Zero-point energy of HAlF⁺ with the exact kinetic energy

In HAlF⁺, let ρ₁ and ρ₂ be the vectors from the central Al to H and F, in units of 1.541 and 1.599 Å, and θ the angle between them. Put uᵢ = 1/|ρᵢ|, zᵢ = 1 − uᵢ and d = cos θ + 1. With the commonest isotopes and the centre of mass removed, in cm⁻¹,

H = −7.044∇₁² − 0.347∇₂² − (0.5129∇₁ + 0.4943∇₂)² + V₁ + V₂ + (7.044u₁² + 0.347u₂²)(1120d + 1060d²) + W,
V₁ = 148000z₁² − 5000z₁³ + 10000z₁⁶,
V₂ = 390000z₂² − 414000z₂³ + 9000000z₂⁶,
W = −120z₁z₂.

The potential was fitted to B3LYP/def2-TZVPP gradients near equilibrium, except for the sixth powers, which were added to keep each Vᵢ above most of its quadratic term. The rounded numbers define H. Bound the lowest of its levels E₀ ≤ E₁ ≤ … with zero angular momentum. All claims are about this model, not about experiment.

Bounds, including any figure marked "at least", are rounded outwards (lower ones down, upper ones up), and the coefficients of inequalities in the safe direction. Gaps and percentages come from the printed bounds.

Three steps lead to a solvable operator below H. The term with the sum of gradients is the central Al atom's kinetic energy, which is nonnegative and is dropped. By Sturm's theorem V₁ ≥ 146000z₁² and V₂ ≥ 319000z₂². And completing squares, −120z₁z₂ ≥ −23.2z₁² − 156z₂².

At zero angular momentum ψ depends only on the lengths ρᵢ and on c = cos θ, and on ρ₁ρ₂ψ each −∇ᵢ² acts as −∂²/∂ρᵢ² + uᵢ²L², with L² = −∂_c(1 − c²)∂_c. What is left therefore separates, since both bonds see the same angular operator L² + 1120d + 1060d². Its lowest levels λ are at least 47.73 and 146.54, as found in Legendre polynomials with the potential among high degrees replaced by its minimum.

Each bond is then a Kratzer problem k(−∂²/∂ρ² + λu²) + Dz², with levels D(1 − g/n²) for g = D/k and n = v + ½ + √(g + λ + ¼), v = 0, 1, …. For Al–H, k = 7.044 and D = 146000 − 23.2 = 145976.8, so g ≈ 20723.6 and the lowest has n − √g ≈ 0.666551 and an energy of at least 1342.47. For Al–F, k = 0.347 and D = 319000 − 156 = 318844, so g ≈ 918859 and the lowest has n − √g ≈ 0.525027 and an energy of at least 348.98. Adding the two bonds' energies at the same λ, for quanta (v₁, v₂, angular), gives E₀ ≥ 1691.45 from (0, 0, 0), E₁ ≥ 2354.57 from (0, 1, 0), E₂ ≥ 2408.09 from (0, 0, 1) and E₃ ≥ 3015.62 from (0, 2, 0) (200 ms).

That bound on E₀ is 193.2 under the best upper bound below, or 10% of E₀. In the best trial state below (uncertified), the central atom's kinetic energy accounts for 135.9 of it, the lowered stretching curves for 49.4 and the cross terms for 0.2; the other 7.7 is gained by relaxing the state.

Now take ρ₁^142.4 exp(−142ρ₁) ρ₂^812.8 exp(−812ρ₂) (1 − cos θ)^44 times a polynomial in ρ₁, ρ₂ and cos θ. All integrals are rational multiples of its norm (3.6 s). The Ritz energy ε is an upper bound, and with E₁ ≥ 2354.57 and the variance σ², Temple's lower bound is ε − σ²/(2354.57 − ε), provided that the denominator is positive.

degree | functions | ε | σ² | Temple's bound | gap/E₀
0 | 1 | 1888 | 7531 | 1871 | 0.90%
2 | 10 | 1884.73 | 280.4 | 1884.12 | 0.032%
4 | 35 | 1884.6367 | 3.498 | 1884.6292 | 0.00040%
6 | 84 | 1884.63609 | 0.01814 | 1884.63605 | 2.1×10⁻⁶%
8 | 165 | 1884.63609 | 0.0001195 | 1884.63608 | 5.3×10⁻⁷%

So 1884.63608 ≤ E₀ ≤ 1884.63609 for HAlF⁺. The harmonic frequencies of this H are 2084.06, 951.36, 373.04 and 373.04, and half their sum, 1890.75, is too high by at least 6.1. The best state has ⟨z₁⟩ = 0.00950, ⟨z₂⟩ = 0.00228 and ⟨d⟩ = 0.022, uncertified.

Gaps and ratios use the printed bounds unless stated. Intermediate decimals and uncertified values are each rounded from full precision, but the half sum and the gain from relaxing use the printed ones. The final lower bound is the row of degree 8.